Bound states of a network with five attractive vertices and four leads

The wires are AB, CF, EH, FI, GH, HJ, IJ of length 1; AC, CD, DE, FG of length 2. Half-infinite leads start at C, F (two of them) and I. A continuous ψ has the energy ∫ψ′² + Σαψ(vertex)², with α = −3 at I and J; α = −2 at A, D and G; α = 0 at B, C and F; α = 2 at E and H. Count the levels λ = −κ² below the continuum, and bound them.

Bounds on λ and κ are rounded outwards (lower ones down, upper ones up), and for the supersolution κ coth κℓ is rounded down and κ/sinh κℓ up. Percentages and factors come from the printed bounds, and are rounded up.

For given vertex values, named after the vertices, the least energy is approached with ψ linear on the wires and nearly constant on the leads:

−A²/2 + B² + 2C² − D² + 7E²/2 + 5F²/2 − G²/2 + 5H² − I² − J² − 2AB − AC − CD − 2CF − DE − 2EH − FG − 2FI − 2GH − 2HJ − 2IJ
= (B − A)² − (3/2)(A + C/3)² + (13/6)(C − 3D/13 − 6F/13)² − (29/26)(D + 13E/29 + 6F/29)² + (108/29)(E + F/36 − 29H/108)² − (1/2)(G + F + 2H)² + (31/12)(F + 37H/93 − 12I/31)² + (196/31)(H + 37I/588 − 31J/196)² − (2491/1764)(I + 1653J/2491)² − (1336/2491)J².

With five negative squares, there are exactly five negative levels.

Cutting every wire at its midpoint lowers all levels, and forcing ψ = 0 at a vertex's neighbours raises the lowest. Either way, each attractive vertex is left at the centre of a star, whose κ solves one equation.

vertex | cut star | pinned star
A, G | κ[tanh(κ/2) + tanh(κ)] = 2, κ ≤ 1.362 | κ[coth(κ) + coth(2κ)] = 2, κ ≥ 0.742
D | κ[2 tanh(κ)] = 2, κ ≤ 1.2 | κ[2 coth(2κ)] = 2, κ ≥ 0.957
I | κ[1 + 2 tanh(κ/2)] = 3, κ ≤ 1.371 | κ[1 + 2 coth(κ)] = 3, κ ≥ 0.691
J | κ[2 tanh(κ/2)] = 3, κ ≤ 1.981 | κ[2 coth(κ)] = 3, κ ≥ 1.28

So −3.93 ≤ λ₁ ≤ −1.63.

For given vertex values, the least energy plus κ²∫ψ² is a quadratic form. Its matrix Q has the diagonal α + κ×(leads) + Σκ coth κℓ and the off-diagonals −κ/sinh κℓ. At κ = 1.53, (κ coth κℓ, κ/sinh κℓ) is (1.680, 0.696) for ℓ = 1; (1.536, 0.144) for ℓ = 2. Rounded down and applied to (1, 1, 1, 1, 1, 2, 4, 6, 20, 51), Q gives

A: 1.216×1 − 0.696×1 − 0.144×1 = 0.376
B: 1.680×1 − 0.696×1 = 0.984
C: 6.282×1 − 0.144×(1 + 1) − 0.696×2 = 4.602
D: 1.072×1 − 0.144×(1 + 1) = 0.784
E: 5.216×1 − 0.144×1 − 0.696×6 = 0.896
F: 7.956×2 − 0.696×(1 + 20) − 0.144×4 = 0.72
G: 1.216×4 − 0.144×2 − 0.696×6 = 0.4
H: 7.040×6 − 0.696×(1 + 4 + 51) = 3.264
I: 1.890×20 − 0.696×(2 + 51) = 0.912
J: 0.360×51 − 0.696×(6 + 20) = 0.264

Such a positive vector with no negative row (a supersolution) makes Q positive semidefinite, so λ₁ ≥ −2.3409. In general Q has one negative pivot for each level below −κ². Take the pivots from A to J.

At κ = 1.521 they are 1.20, 1.27, 6.23, 1.05, 5.18, 7.84, 1.20, 6.52, 1.81, 0.0019, and at 1.52 the negative one is J's −0.00044, so −2.3135 ≤ λ₁ ≤ −2.3104.
At κ = 1.103 they are 0.506, 0.039, 0.487, 0.136, 4.06, 3.29, 0.488, 4.53, 0.637, −1.53, and at 1.102 the negative ones are C's −0.27 and J's −1.3, so −1.2167 ≤ λ₂ ≤ −1.2144.
At κ = 0.979 they are 0.320, −0.995, 4.64, 0.020, 0.435, 4.11, 0.300, 0.708, 0.064, −33.6, and at 0.978 the negative ones are B's −1.0, F's −7.8 and J's −1.6, so −0.9585 ≤ λ₃ ≤ −0.9564.
At κ = 0.856 they are 0.147, −4.14, 4.12, −0.197, 4.66, 4.92, 0.126, −0.702, 0.365, 0.194, and at 0.855 the negative ones are B's −4.2, D's −0.20, H's −0.78 and J's −0.038, so −0.7328 ≤ λ₄ ≤ −0.7310.
At κ = 0.363 they are −0.372, 3.62, 2.74, −0.907, 3.86, 3.08, −0.440, 7.04, −0.828, 0.0013, and at 0.362 the negative ones are A's −0.37, D's −0.91, G's −0.44, I's −0.83 and J's −0.0014, so −0.13177 ≤ λ₅ ≤ −0.13104.

Against those upper bounds, κ² of the deepest cut stars overstates the binding energies by at most 70%, 55%, 94%, a factor of 2.6 and a factor of 11, and the supersolution, with κ set just above the numerical ground state's, overstates the first by at most 1.4%.